Casimir bounds for Mn₅ as a bow tie

All 5 sites are Mn²⁺ (s = 5/2). H = Σ J Sᵢ·Sⱼ over 6 bonds (model values, cm⁻¹):
J = 3 on 1–4, 1–5, 2–3
J = 1 on 1–2, 1–3, 4–5
Bound E₀, the lowest of its 7776 energies, by splitting H into solvable pieces.

Bounds are rounded outwards (lower ones down, upper ones up). Gaps come from the printed bounds.

If H is a sum of pieces, E₀ is at least the sum of their lowest eigenvalues. S(A) sums the spins on the sites A, so S(A)² = Σ s(s+1) + 2Σ Sᵢ·Sⱼ. Two such spins of sizes a and b, coupled to c (written a ⊗ b → c), have S(A)·S(B) = [c(c+1) − a(a+1) − b(b+1)]/2. Images are under the 4 symmetries generated by (4 5) and (2 3).

Minimizing each bond, E₀ ≥ −3×(5/2)×(5/2 + 1) − 3×3×(5/2)×(5/2 + 1) = −105. That would need S₁·S(2,3,4,5) = −4×8.75 = −35, below its minimum −27.5.

A star is a site with some of its neighbours. A linear program shares the couplings among stars:
  2.5 S₁·S(4,5) ≥ −2.5×(5/2)×(5 + 1) = −37.5
  S₂·S(1,3) ≥ −(5/2)×(5 + 1) = −15; likewise S₃·S(1,2)
  0.5 S₄·S(1,5) ≥ −0.5×(5/2)×(5 + 1) = −7.5; likewise S₅·S(1,4)
  S₂·S₃ ≥ −(5/2)×(5/2 + 1) = −8.75
Pairs in several pieces get their full J: 2.5 + 0.5 = 3 on 1–4; 3×1 = 3 on 2–3; 2×0.5 = 1 on 4–5 (and pairs equivalent by symmetry). So E₀ ≥ −37.5 − 2×15 − 2×7.5 − 8.75 = −91.25. No weights do better: ⟨Sᵢ·Sⱼ⟩ = −6.25 on 1–2, 1–3; −7.5 on 1–4, 1–5, 4–5; −8.75 on 2–3 obeys all such inequalities at this energy. But it makes S(1,4,5)² = 26.25 + 2×(−3×7.5) = −18.75, below its minimum 0.75.

Adding triangles:
  2 S₁·S(4,5) ≥ −2×(5/2)×(5 + 1) = −30
  0.5 S(1,2,3)² ≥ 0.5×(1/2)×(3/2) = 0.375
  0.5 S(1,4,5)² ≥ 0.5×(1/2)×(3/2) = 0.375
  2 S₂·S₃ ≥ −2×(5/2)×(5/2 + 1) = −17.5
Pairs in several pieces get their full J: 2 + 1 = 3 on 1–4, 2–3. Subtract the squares' s(s+1) terms, 3×8.75 = 26.25. So E₀ ≥ −30 + 0.375 + 0.375 − 17.5 − 26.25 = −73.

S(A)², S(B)² and S(A)·S(B) commute, so mixed pieces are solvable too, bonded or not:
  S₁·S(2,3,4,5) + 0.25 S(2,3,4,5)² is least at 5/2 ⊗ 5 → 5/2: (−15) + 0.25×30 = −7.5
  −0.5 S(2,3)·S(4,5) + 1.25 S(2,3)² is least at 1 ⊗ 5 → 6: −0.5×5 + 1.25×2 = 0
  2 S₁·S(4,5) + 0.25 S(4,5)² is least at 5/2 ⊗ 5 → 5/2: 2×(−15) + 0.25×30 = −22.5
Pairs in several pieces get their full J: 2 + 1 = 3 on 1–4; 2.5 + 0.5 = 3 on 2–3; 0.5 − 0.5 = 0 on 2–4; 2×0.5 = 1 on 4–5. Subtract the squares' s(s+1) terms, 4×8.75 = 35. So E₀ ≥ −7.5 − 22.5 − 35 = −65.

Any state's mean energy bounds E₀ from above. A collinear state with 2, 4, 5 down frustrates 1–3, 4–5 and gives −3×18.75 − 6.25 + 2×6.25 = −50. In a coupled state Sᵢ acts as gᵢS(A) (projection theorem), with g = 1 at first. Joining A to B adds the energy K times the product S(A)·S(B), where K = Σ J gᵢgⱼ over the bonds between them:
  Align S(4,5) to 5: g = 1/2, inner bonds 1×6.25 = 6.25.
  S₂ with S₃, 5/2 ⊗ 5/2 → 0: product (0 − 8.75 − 8.75)/2 = −8.75, K = 3, energy −26.25.
  S₁ with S(4,5), 5/2 ⊗ 5 → 5/2: product (8.75 − 8.75 − 30)/2 = −15, K = 2×3×(1/2) = 3, energy −45.
So E₀ ≤ 6.25 − 26.25 − 45 = −65, with S = 5/2 carried by S(1,4,5).

method | certified E₀ | relative gap to −65.000
6 bonds | ≥ −105.000 | 62%
+ 15 stars | ≥ −91.250 | 40%
+ 2 triangles | ≥ −73.000 | 12%
3 pieces as above | ≥ −65.000 | 0
SDP, ⟨O†O⟩ ≥ 0 for O linear in the spins (5 moments, <0.1 s) | ≥ −71.459 | 9.9%
SDP, O quadratic (27 moments, <0.1 s) | ≥ −65.074 | 0.11%
collinear | ≤ −50.000 | 23%
coupled | ≤ −65.000 | 0

The bounds meet: E₀ = −65 cm⁻¹ exactly, and the coupled state minimizes every piece of the last split at once.